The least kinetic energy at given moments

(a) A state of a particle on the unit 4-sphere has ⟨c⟩ = 20/59, ⟨c²⟩ = 53/177, ⟨c³⟩ = 28/177, ⟨c⁴⟩ = 299/1947, ⟨c⁵⟩ = 60/649 and ⟨c⁶⟩ = 2395/25311, where c = cos θ and θ is the angle from a pole. Bound the least possible value T of ‖∇ψ‖² for such a state, with ‖ψ‖ = 1.
(b) As in (a), with ⟨c⟩ = 1/2, ⟨c²⟩ = 1/3, ⟨c³⟩ = 7/30, ⟨c⁴⟩ = 29/165, ⟨c⁵⟩ = 3/22 and ⟨c⁶⟩ = 47/429.

Bounds are rounded outwards (lower ones down, upper ones up). Gaps and percentages come from the rounded numbers as printed.

(a) Every real W(θ) gives T ≥ ⟨div W − W²⟩, where div W = W′ + 3W cot θ. For W = ΣaᵢWᵢ that is a·b − a·Ma, with bᵢ = ⟨div Wᵢ⟩ and Mᵢⱼ = ⟨WᵢWⱼ⟩, and it is largest at Ma = b/2.

Take W₁ = sin θ:
  b₁ = ⟨4c⟩ = 80/59
  M₁₁ = ⟨−c² + 1⟩ = −53/177 + 1 = 124/177
The best field is W = (30/31) sin θ, so T ≥ ((30/31)·(80/59))/2 = 1200/1829 > 0.65609.

Add W₂ = c sin θ:
  b₂ = ⟨5c² − 1⟩ = 265/177 − 1 = 88/177
  M₁₂ = ⟨−c³ + c⟩ = −28/177 + 20/59 = 32/177
  M₂₂ = ⟨−c⁴ + c²⟩ = −299/1947 + 53/177 = 284/1947
The best field is W = (1111c/1497 + 1162/1497) sin θ, so T ≥ ((1162/1497)·(80/59) + (1111/1497)·(88/177))/2 > 0.71073.

Add W₃ = c² sin θ:
  b₃ = ⟨6c³ − 2c⟩ = 56/59 − 40/59 = 16/59
  M₁₃ = ⟨−c⁴ + c²⟩ = −299/1947 + 53/177 = 284/1947
  M₂₃ = ⟨−c⁵ + c³⟩ = −60/649 + 28/177 = 128/1947
  M₃₃ = ⟨−c⁶ + c⁴⟩ = −2395/25311 + 299/1947 = 1492/25311
The best field is W = (−688259c²/537073 + 593527c/537073 + 509883/537073) sin θ, so T ≥ ((509883/537073)·(80/59) + (593527/537073)·(88/177) − (688259/537073)·(16/59))/2 > 0.74459.

The given moments are those of ψ = 1 + c + c², as follows from ⟨cⁿ⁺²⟩/⟨cⁿ⟩ = (n + 1)/(n + 5) and odd moments vanishing on the bare measure. In those averages
  norm = ⟨c⁴ + 2c³ + 3c² + 2c + 1⟩ = 3/35 + 3/5 + 1 = 59/35
  kinetic = ⟨−4c⁴ − 4c³ + 3c² + 4c + 1⟩ = −12/35 + 3/5 + 1 = 44/35
so T ≤ (44/35)/(59/35) = 44/59 < 0.74577.

So 0.74459 ≤ T ≤ 0.74577, a gap of 0.16% of the upper bound. The successive lower bounds 0.65609, 0.71073 and 0.74459 reach 88%, 95.3% and 99.84% of it.

(b) Take W₁ = sin θ:
  b₁ = ⟨4c⟩ = 2
  M₁₁ = ⟨−c² + 1⟩ = −1/3 + 1 = 2/3
The best field is W = (3/2) sin θ, so T ≥ ((3/2)·2)/2 = 3/2 = 1.5.

Add W₂ = c sin θ:
  b₂ = ⟨5c² − 1⟩ = 5/3 − 1 = 2/3
  M₁₂ = ⟨−c³ + c⟩ = −7/30 + 1/2 = 4/15
  M₂₂ = ⟨−c⁴ + c²⟩ = −29/165 + 1/3 = 26/165
The best field is W = (85/42 − 55c/42) sin θ, so T ≥ ((85/42)·2 − (55/42)·(2/3))/2 = 100/63 > 1.58730.

Add W₃ = c² sin θ:
  b₃ = ⟨6c³ − 2c⟩ = 7/5 − 1 = 2/5
  M₁₃ = ⟨−c⁴ + c²⟩ = −29/165 + 1/3 = 26/165
  M₂₃ = ⟨−c⁵ + c³⟩ = −3/22 + 7/30 = 16/165
  M₃₃ = ⟨−c⁶ + c⁴⟩ = −47/429 + 29/165 = 142/2145
The best field is W = (143c²/112 − 121c/56 + 33/16) sin θ, so T ≥ ((33/16)·2 − (121/56)·(2/3) + (143/112)·(2/5))/2 = 671/420 > 1.59761.

The given moments are those of ψ = 1 + 2c + c², as follows from ⟨cⁿ⁺²⟩/⟨cⁿ⟩ = (n + 1)/(n + 5) and odd moments vanishing on the bare measure. In those averages
  norm = ⟨c⁴ + 4c³ + 6c² + 4c + 1⟩ = 3/35 + 6/5 + 1 = 16/7
  kinetic = ⟨−4c⁴ − 8c³ + 8c + 4⟩ = −12/35 + 4 = 128/35
so T ≤ (128/35)/(16/7) = 8/5 = 1.6.

So 1.59761 ≤ T ≤ 1.60000, a gap of 0.15% of the upper bound. The successive lower bounds 1.50000, 1.58730 and 1.59761 reach 93.7%, 99.21% and 99.85% of it.